Lowest energy at 6 flux quanta per cell in a rectangular lattice with plane group p2mm

A spinless charge in the infinite plane has H = (−i∇ − A)² + V, with

V = −0.4 C₁ − 0.4 C₂
C₁ = cos x
C₂ = cos x cos y

The coordinates are the phases bᵢ·r of the cell's reciprocal basis, so ∇² = ∂x² + 2∂y², with energies in units of ħ²b₁²/2m. Reciprocal vectors G = (h, j) have integer entries, and |G|² = h² + 2j². Lengths are in units of 1/b₁. The field B = curl A is uniform, and B times the cell's area is 2π × 6. Bound the bottom E₀ of the spectrum.

Bounds are rounded outwards (lower ones down, upper ones up) unless marked ≈, and the factors exp(−X/2) and √(1 − exp(−X)) below are rounded up. Percentages come from the printed numbers.

The cell's area is 4π²/√2, so B ≈ 1.3504745, and without V the Landau levels are (2n + 1)B. Term by term, V ≥ v = −(0.4×1 + 0.4×1) = −0.8. Hence E₀ ≥ B + v ≥ 0.550. By the diamagnetic inequality, E₀ is also at least its value with no field, which plane waves put above −0.091. To mix the two, let K = (−i∇ − A)² ≥ B and write H = 0.9K + (0.1K + V). The bracket is at least the bottom of −0.1∇² + V, which plane waves put above −0.435. So E₀ ≥ 0.9B − 0.435 ≥ 0.780, better than either.

Let P project on the lowest Landau level. It turns a wave exp(iG·r) into exp(−X/2) times a unitary, with X = |G|²/2B. These are the waves of V and V²:

wave | G² | sum of coefficients' sizes ≤ | X | exp(−X/2) ≤
C₁ | 1 | 1 | 0.370 | 0.832
C₂ | 3 | 1 | 1.1107 | 0.574
C₃ = cos y | 2 | 1 | 0.740 | 0.691
C₄ = cos 2x | 4 | 1 | 1.481 | 0.477
C₅ = cos 2x cos y | 6 | 1 | 2.22 | 0.330
C₆ = cos 2y | 8 | 1 | 2.96 | 0.228
C₇ = cos 2x cos 2y | 12 | 1 | 4.44 | 0.109

So ‖PVP‖ ≤ 0.4×0.832 + 0.4×0.574 = 0.5624. Each wave leaks out of the level with amplitude √(1 − exp(−X)), so the squared coupling to higher levels is at most (0.4×0.557 + 0.4×0.819)² ≤ 0.303. It's also at most ‖PV²P‖, and
V² = 0.12 + 0.16 C₃ + 0.12 C₄ + 0.16 C₅ + 0.04 C₆ + 0.04 C₇
makes that at most 0.12 + 0.16×0.691 + 0.12×0.477 + 0.16×0.33 + 0.04×0.228 + 0.04×0.109 ≤ 0.355. The two blocks of H are at least B − 0.5624 ≥ 0.7880 and 3B + v ≥ 3.2514. The 2×2 matrix with that diagonal and squared coupling 0.303 gives E₀ ≥ 0.670, which is no improvement. From above, the level's Gaussian state damps each wave by exp(−X). Centred at (0, 0)π, where C₁ ≈ 1.00 and C₂ ≈ 1.00, it gives E₀ ≤ 0.943.

The unitaries for (1, 0) and (0, 1) commute up to exp(±2πi × 1/6), so they reduce to 6×6 clock and shift matrices, times phases exp(iθ₁) and exp(iθ₂). Now let P keep N levels. At each θ, Ritz's method gives an upper bound. Any E < (2N + 1)B + v is a lower one if no eigenvalue falls below it on subtracting [PV²P − (PVP)²]/[(2N + 1)B + v − E] (Schur). The best state's energy is stationary in θ, so a grid of half-spacing δ misses it by at most ½Σ|V(G)|(|h| + |j|)²δ² ≈ 1.00δ², an allowance that the lower bounds include.

N | (2N + 1)B + v | E₀ ≥ | E₀ ≤ | width/(B − E₀) | allowance for θ | time
1 | 3.25 | 0.906 | 0.938 | 7.4% | 0.00085 | 0.3 s
2 | 5.95 | 0.9153 | 0.9192 | 0.90% | 9.4×10⁻⁵ | 1.8 s
4 | 11.35 | 0.91590 | 0.91609 | 0.044% | 9.4×10⁻⁵ | 2.2 s
8 | 22.16 | 0.915919 | 0.916014 | 0.022% | 9.4×10⁻⁵ | 4.8 s

So 0.915919 ≤ E₀ ≤ 0.916014, and the lattice lowers the energy by between 0.434460 and 0.434556. The lowest level's upper bound alone finds 95% of the proved 0.434460. At other fields:

flux quanta | B | E₀ | B − E₀
0 | 0 | [−0.091, −0.090] | [0.090, 0.091]
3 | 0.6752 | [0.358, 0.359] | [0.316, 0.318]
6 | 1.3504745 | [0.915919, 0.916014] | [0.434460, 0.434556]
12 | 2.7009 | [2.130, 2.132] | [0.568, 0.571]